Branching on symmetry in a 2-RDM bound: the π and unpaired electrons of the radical cation of formic anhydride

C₂H₂O₃⁺, the radical cation of formic anhydride (SMILES O=COC=O, with its heavy atoms numbered from the left). It lies in the yz plane. Bond lengths in Å: O1–C2, C4–O5 1.18. We keep 7 electrons in 6 localized ROHF/6-31G orbitals of the doublet, and freeze the other 30. Filled in the mean field: 1 = px(O3), 2 = πx(O1–C2), 3 = πx(C4–O5). Half filled: 4 = p(O1) + p(O5). Empty: 5 = πx*(O1–C2), 6 = πx*(C4–O5).

H = Σ h_pq E_pq + ½ Σ (pq|rs)(E_pq E_rs − δ_qr E_ps), where E_pq = a_p†a_q + b_p†b_q, and a and b annihilate up and down electrons. Our bounds are for this finite model, defined by these rounded integrals, with h_pq = h_qp, (pq|rs) = (qp|rs) = (rs|pq) and all others zero. Repulsion integrals under 6 were replaced by their mean field. All energies are in millihartree.
h11 = −2911, h22 = −2870, h33 = −2870, h44 = −2938, h55 = −2395, h66 = −2395, h12 = −39, h13 = −39, h15 = −38, h16 = 38, h23 = −8, h25 = −93, h26 = 2, h35 = −2, h36 = 93, h56 = −20
(11|11) = 698, (11|22) = 262, (11|33) = 262, (11|44) = 262, (11|55) = 354, (11|66) = 354, (22|22) = 632, (22|33) = 215, (22|44) = 412, (22|55) = 511, (22|66) = 211, (33|33) = 632, (33|44) = 412, (33|55) = 211, (33|66) = 511, (44|44) = 477, (44|55) = 339, (44|66) = 339, (55|55) = 552, (55|66) = 227, (66|66) = 552
(12|12) = 6, (13|13) = 6, (15|15) = 46, (16|16) = 46, (24|24) = 14, (25|25) = 145, (34|34) = 14, (36|36) = 145, (45|45) = 7, (46|46) = 7
(11|12) = −6, (11|13) = −6, (11|15) = 103, (11|16) = −103, (11|25) = −53, (11|36) = 53, (11|56) = −35, (22|12) = −8, (22|15) = −52, (22|16) = −13, (22|25) = 118, (22|26) = 17, (22|35) = 9, (22|56) = 9, (33|13) = −8, (33|15) = 13, (33|16) = 52, (33|26) = −9, (33|35) = −17, (33|36) = −118, (33|56) = 9, (44|12) = −10, (44|13) = −10, (44|15) = −12, (44|16) = 12, (44|25) = 78, (44|36) = −78, (44|56) = 8, (55|12) = 15, (55|13) = −6, (55|15) = −46, (55|16) = −34, (55|25) = −25, (55|26) = 9, (55|35) = 12, (55|36) = 8, (66|12) = −6, (66|13) = 15, (66|15) = 34, (66|16) = 46, (66|25) = −8, (66|26) = −12, (66|35) = −9, (66|36) = 25
(12|15) = −9, (12|25) = −25, (13|16) = 9, (13|36) = 25, (15|16) = −24, (15|36) = 11, (15|56) = −11, (16|25) = 11, (16|56) = 11, (24|45) = 8, (25|26) = 8, (25|36) = −10, (25|56) = 7, (34|46) = −8, (35|36) = 8, (36|56) = −7

We want a narrow window on the energy E of the lowest doublet. Does symmetry help more than further positivity conditions? The variational 2-RDM (two-electron reduced density matrix) lower bound, or bootstrap, is a semidefinite program. Its unknowns are the one- and two-body moments (expectation values), and it minimizes ⟨H⟩ under conditions that the true state meets. The moments that it finds, the minimizer, need not be those of any state. They can be taken real, and averaged over spin rotations and the changes of orbitals' signs that leave H unchanged. For an open shell, averaging over rotations makes the program smaller but the bound weaker. We start with the sum rules ⟨N⟩ = 7, ⟨E_pq N⟩ = 7⟨E_pq⟩ and ⟨S²⟩ = ¾, and with ⟨O†O⟩ ≥ 0 for every O that removes two electrons (the P condition), adds two (Q) or moves one (G). Our plan from the start is to branch on a symmetry. In the first step we compare that with some cheap conditions, and then we set a target for the gap. At each later step we try further conditions, going on to larger ones, up to a limit, if none gains much. We shortlist them by their results, and from that list keep the cheapest that meets the target, or else the cheapest that gains at least two thirds as much as the best.

For orbital 1, say, α1 = a1†a1, β1 = b1†b1, α1′ = 1 − α1, n1 = E11, m1 = 2 − n1, q1 = n1 − 1, S1 is its spin, and z1 and s1 project on zero and single occupation. A configuration lists the number of electrons in each orbital. The upper bound comes from a trial state, here the lowest doublet eigenvector, at −13252.543. Its main configurations, with their weights rounded down, are 222100 94.2%, 202120 2.1%, 220102 2.1%, 212110 0.41%, 221101 0.41%, 022120 0.08%. Numbers are computed in floating point unless they are called proved. Proved bounds are rounded outwards. Unproved energies and gains can be off by 1 in their last digit, as we round them so that they add up. Working uses the printed numbers, an expectation value given without working uses the unrounded moments, and a 0 may be a small number rounded.

Step 1. P, Q and G give −13263.873, which leaves a gap of 11.330. We show a few of the moments, rounded, in units of 10⁻⁴. We mostly pick ones that differ a lot from the trial state's, or that a test below depends on.
moment | meaning | trial state | minimizer
m1 | holes in px(O3) | 64 | 396
q4 | excess electrons in orbital 4 | 0 | 584
s4 | orbital 4 singly occupied | 10000 | 9415
m2n5 | holes in πx(O1–C2) times electrons in πx*(O1–C2) | 953 | 1293
m2q4 | holes in πx(O1–C2) times excess electrons in orbital 4 | 0 | 664
E52² | a pair from πx(O1–C2) to πx*(O1–C2) | −2945 | −3289
E63² | a pair from πx(C4–O5) to πx*(C4–O5) | −2945 | −3289
Against the trial state, the minimizer changes the terms of H that move no electrons by +21.85. Among the others, it saves most on moving a pair from πx(O1–C2) to πx*(O1–C2) (−4.99), then a pair from πx(C4–O5) to πx*(C4–O5) (−4.99), then an electron from πx(O1–C2) to πx*(O1–C2) (−3.52).

To find the numbered tests, we scan thousands of simple inequalities at the minimizer, and pick a few that it breaks, favouring short ones with a large estimated gain.

(1) X = β4 + α5 + β5 − α1′ − α2′ − β2′ takes integer values, so X(X − 1) ≥ 0.
⟨½X(X − 1)⟩ = ⟨α1′ + α2′ + β2′ + α1′α2′ + α1′β2′ − α1′β4 − α1′α5 − α1′β5 + α2′β2′ − α2′β4 − β2′β4 − α2′α5 − β2′α5 − α2′β5 − β2′β5 + β4α5 + β4β5 + α5β5⟩ = 198 + 398 + 398 + 119 + 108 − 196 − 150 − 138 + 303 − 371 − 359 − 335 − 311 − 311 − 335 + 327 + 306 + 319 = −30, which is impossible. The trial state gives 16.8. Mixing in 30/46.8 ≈ 64% of the trial state would repair it, so alone it can close at most that much of the gap.

Erdahl's T1 condition is ⟨O†O + OO†⟩ ≥ 0 for any sum O of products of three annihilators. The three-body terms cancel. T2 is like T1, but for products of a creator followed by two annihilators. Three sets in braces give the orbitals for each of O's three factors. Doublet or quartet limits O to that spin. We can ask that a few orbitals have a positive reduced density matrix, with only the electron numbers and spins that the other orbitals can complete. Its higher moments are new unknowns, shared with any other condition on those orbitals.
A condition's cost is its number of Lagrange multipliers: one for an equation or inequality, and r(r + 1)/2 for each spin block with r rows, which makes 2034 for P, Q and G. Its least eigenvalue is that of its matrix at the current minimizer, in the moments' units, with a row for each distinct product of operators. Its gain is the rise in the bound when we add it and solve again. A density matrix has a row for each allowed state. Higher moments are chosen to make the least eigenvalue as large as possible, even where kept conditions share them.
To search for good orbitals for a type of condition, we estimate the gains of many choices, solve with up to three of the most promising, and list the best. Other candidates may just take the orbitals of a numbered test. In all we solve with 11 conditions, and list 5.
condition | cost | least eigenvalue | gain
(1) alone | 1 | – | 0.355
quartet T2 on {2,5}†{1,2,5}{2,5,6} | 78 | −66 | 0.778
doublet T2 on {3,6}†{3,6}{1,3,6} | 136 | −78 | 0.633
density matrices of {1,3,6}, {2,4,5} and {3,4,6} | 312 | −9.6 | 7.299
T1 on {1,5}{2,3,5}{1,2,5,6} | 423 | −84 | 3.916

Now consider symmetry. Every term of H changes the number of electrons in {4} by an even amount, so an eigenstate can be taken to have a definite parity there, which is that of the number of singly occupied orbitals.
{4} is odd in the trial state, which requires −1 + s4 = 0. The minimizer has ⟨−1 + s4⟩ = −10000 + 9415 = −585, which shows that it mixes in the other parity.

We can add the density matrix of such a set with both parities, or branch: solve once with only its even states and once with only its odd ones, and take the lower of the two bounds.
orbitals | both parities | even | odd | gain
{4} | −13263.873 | −13213.607 | −13256.083 | 7.790
As planned, we branch on {4}, which gains more than the best of the conditions above, though we put a low cap on their cost. Adding all of T1 instead would gain 7.748 at a cost of 2695. The even branch is already above the trial state, so only the odd one needs more work, and its gap is 3.540. We set a target of 0.5. From now on, a density matrix keeps only the states that can occur in that branch.

Step 2.
moment | meaning | trial state | minimizer
z2 | πx(O1–C2) empty | 228 | 242
S1·S4 | spin correlation of px(O3) and orbital 4 | −1 | −86
S2·S4 | spin correlation of πx(O1–C2) and orbital 4 | 11 | 109
S3·S4 | spin correlation of πx(C4–O5) and orbital 4 | 11 | 109
E51² | a pair from px(O3) to πx*(O1–C2) | −583 | −933

(2) X = β2′ + β3′ + β4 − α2′ − α3′ takes integer values, so X(X − 1) ≥ 0.
⟨½X(X − 1)⟩ = ⟨α2′ + α3′ − α2′β2′ + α2′α3′ − β2′α3′ − α2′β3′ + β2′β3′ − α2′β4 + β2′β4 − α3′β3′ − α3′β4 + β3′β4⟩ = 265 + 265 − 242 + 3 − 3 − 3 + 3 − 169 + 96 − 242 − 169 + 96 = −100, which is impossible. The trial state gives 35. So alone it can close at most 100/135 ≈ 74% of the gap.

(3) The spin of orbital 4 can couple to πx(O1–C2) only while that holds one electron, and S2·S4 is −¾ in a singlet and ¼ in a triplet. So S2·S4 ≤ ¼ s2.
⟨¼ s2 − S2·S4⟩ = ¼(46) − 109 = −97.5, which is impossible. The trial state gives 1.8.

(4) The spin of px(O3) can't pair fully with orbital 4 and πx*(C4–O5) at once. They have spin j ≤ 1, and its product with a spin ½ is at least −(j + 1)/2. So S1·(S4 + S6) ≥ −s1.
⟨s1 + S1·S4 + S1·S6⟩ = 19 + (−86) + (−9) = −76, which is impossible. The trial state gives 7.2.

T2′ extends T2 by letting each of its two squares add its own single annihilators, on any of the same orbitals, to O. Braces limit O to some orbitals. A triangle inequality says that the probabilities of an occupation pattern on three spin orbitals and of its opposite have a nonnegative sum.
We solve with 15 conditions, and list 10.
condition | cost | least eigenvalue | gain
(4) alone | 1 | – | 0.064
(3) alone | 1 | – | 0.130
(2) alone | 1 | – | 0.174
density matrix of {2,3,4} | 25 | −24 | 0.268
T2′ on {2,4} | 81 | −126 | 0.119
density matrices of {1,3,6}, {2,4,5} and {3,4,6} | 148 | −26 | 1.556
T1 on {1,2,4,5} | 220 | −96 | 0.492
T1 on {2,3}{5,6}{1,4,5,6} | 355 | −93 | 0.512
all triangle inequalities | 440 | −50 | 0.250
density matrix of {1,3,5,6} | 626 | −2.4 | 2.180
We keep the density matrices of {1,3,6}, {2,4,5} and {3,4,6}, and the gap falls to 1.984.

Step 3.
moment | meaning | trial state | minimizer
m1m2 | holes in px(O3) times holes in πx(O1–C2) | 8 | 88
m1n5 | holes in px(O3) times electrons in πx*(O1–C2) | 66 | 162
m1n6 | holes in px(O3) times electrons in πx*(C4–O5) | 66 | 141
n5n6 | electrons in πx*(O1–C2) times electrons in πx*(C4–O5) | 51 | 160
E51² | a pair from px(O3) to πx*(O1–C2) | −583 | −814

(5) This tests the amplitude for moving a pair from πx(O1–C2) to πx*(O1–C2) with the T1 operators u = a1a5b5, v = a1a6b6, w = a1a2b2 and x = a1a3b3, writing (u,v) for ⟨u†v + vu†⟩.
(u,u) = ⟨α1α5β5 + α1′α5′β5′⟩ = ⟨α1′ − α1′α5 − α1′β5 + α5β5⟩ = 50 − 42 − 39 + 246 = 215
(v,v) = ⟨α1α6β6 + α1′α6′β6′⟩ = ⟨α1′ − α1′α6 − α1′β6 + α6β6⟩ = 50 − 38 − 33 + 248 = 227
(w,w) = ⟨α1α2β2 + α1′α2′β2′⟩ = ⟨1 − α1′ − α2′ − β2′ + α1′α2′ + α1′β2′ + α2′β2′⟩ = 10000 − 50 − 263 − 263 + 22 + 22 + 234 = 9702
(x,x) = ⟨α1α3β3 + α1′α3′β3′⟩ = ⟨1 − α1′ − α3′ − β3′ + α1′α3′ + α1′β3′ + α3′β3′⟩ = 10000 − 50 − 260 − 260 + 7 + 9 + 231 = 9677
(u,v) = ⟨a6†b6†b5a5⟩ = 18
(u,w) = ⟨a5†b5†b2a2⟩ = −1486
(u,x) = ⟨a5†b5†b3a3⟩ = −24
(v,w) = ⟨a6†b6†b2a2⟩ = 12
(v,x) = ⟨a6†b6†b3a3⟩ = −1479
(w,x) = ⟨a3†b3†b2a2⟩ = 5
For O = 13u − 8v + 2w − x, (O,O) = 169(215) + 64(227) + 4(9702) + 9677 − 208(18) + 52(−1486) − 26(−24) − 32(12) + 16(−1479) − 4(5) = −5112, which is impossible. The trial state gives 820.

We solve with 14 conditions, and list 7.
condition | cost | least eigenvalue | gain
(5) with any coefficients | 10 | −23 | 0.311
T1 on {1,2,5} | 37 | −18 | 0.392
density matrix of {1,2,5} | 98 | −1.9 | 0.508
quartet T2 on {1,2,3,5,6}†{1,6}{5,6} | 120 | −34 | 0.281
T1 on {1}{2,3,5,6}{2,3,5,6} | 157 | −23 | 0.502
density matrices of {1,2,5}, {2,5,6} and {3,5,6} | 294 | −2.4 | 1.142
T1 on {1,5}{1,2,6}{2,3,5,6} | 480 | −27 | 0.963
We keep the density matrices of {1,2,5}, {2,5,6} and {3,5,6}, and the gap falls to 0.842.

Step 4. The unit is now 10⁻⁵.
moment | meaning | trial state | minimizer
z1 | px(O3) empty | 261 | 309
m1n5 | holes in px(O3) times electrons in πx*(O1–C2) | 658 | 1034
S1·S4 | spin correlation of px(O3) and orbital 4 | −8 | 163
S5·S6 | spin correlation of πx*(O1–C2) and πx*(C4–O5) | −120 | −206
E51² | a pair from px(O3) to πx*(O1–C2) | −5829 | −6801
Against the trial state, the minimizer changes the terms of H that move no electrons by +1.67. Among the others, it saves most on moving a pair from px(O3) to πx*(O1–C2) (−0.45), then a pair from px(O3) to πx*(C4–O5) (−0.45), then an electron from px(O3) to πx*(O1–C2) (−0.28).

(6) The spin of orbital 4 can couple to px(O3) only while that holds one electron. So S1·S4 ≤ ¼ s1.
⟨¼ s1 − S1·S4⟩ = ¼(158) − 163 = −123.5, which is impossible. The trial state gives 37.

(7) This tests the spins and occupations of px(O3), πx*(O1–C2) and πx*(C4–O5) with the T1 operators u = a1a5b6, v = a1b5a6 and w = b1a5a6.
(u,u) = ⟨α1α5β6 + α1′α5′β6′⟩ = ⟨α1′ − α1′α5 − α1′β6 + α5β6⟩ = 388 − 279 − 238 + 289 = 160
(v,v) = ⟨α1β5α6 + α1′β5′α6′⟩ = ⟨α1′ − α1′β5 − α1′α6 + β5α6⟩ = 388 − 238 − 279 + 289 = 160
(w,w) = ⟨β1α5α6 + β1′α5′α6′⟩ = ⟨β1′ − β1′α5 − β1′α6 + α5α6⟩ = 388 − 238 − 238 + 152 = 64
(u,v) = ⟨−a5†b6†b5a6⟩ = −138
(u,w) = ⟨−a1†b6†b1a6⟩ = −40
(v,w) = ⟨−a1†b5†b1a5⟩ = −40
For O = u + v + w, (O,O) = 160 + 160 + 64 + 2(−138) + 2(−40) + 2(−40) = −52, which is impossible. The trial state gives 158.

We solve with 16 conditions, and list 9.
condition | cost | least eigenvalue | gain
density matrix of {1,4} | 4 | −124 | 0.009
T1 on {1}{5}{6} | 4 | −17 | 0.003
(6) for every choice of orbitals | 30 | – | 0.009
T2′ on {1,4} | 81 | −139 | 0.006
T1 on {1,3,5,6} | 220 | −63 | 0.106
T1 on {1,2,5}{1,2,5}{2,3,5,6} | 379 | −81 | 0.162
quartet T2 on {1,2,3,5,6}†{1,5,6}{3,5,6} | 465 | −77 | 0.123
T1 on {1,5}{1,2,6}{2,3,5,6} | 480 | −92 | 0.151
density matrix of {1,2,5,6} | 626 | −5.2 | 0.492
We keep the density matrix of {1,2,5,6}, and the gap falls to 0.350.

That meets the target. Without branching, the same additions and the density matrix of {4} with both parities would leave 1.422. For comparison, the odd branch would leave 1.048 with all of T1 at a cost of 2695, or 0.047 with all of T2′ at a cost of 30201.

For the member of the multiplet with Sz = S, which S₊ annihilates, instead of the average over rotations, P, Q and G alone would cost 5772 and leave an energy gap of 7.165.

For the conditions that we kept, the Lagrange multipliers write H as a constant plus terms with nonnegative expectation values (a sum-of-squares certificate, too long to print). Rounding them and the trial state, checking in exact arithmetic and rounding the result outwards proves that the even branch is at least −13213.608, and that −13252.894 ≤ E ≤ −13252.543.
Evaluating the certificate in the trial state shows where the remaining gap is, rounded so as to add up: 0.005 in P, 0.035 in Q, 0.176 in G, 0.060 in the density matrices of {1,3,6}, {2,4,5} and {3,4,6}, 0.049 in the density matrices of {1,2,5}, {2,5,6} and {3,5,6} and 0.025 in the density matrix of {1,2,5,6}. The other condition has under 0.001.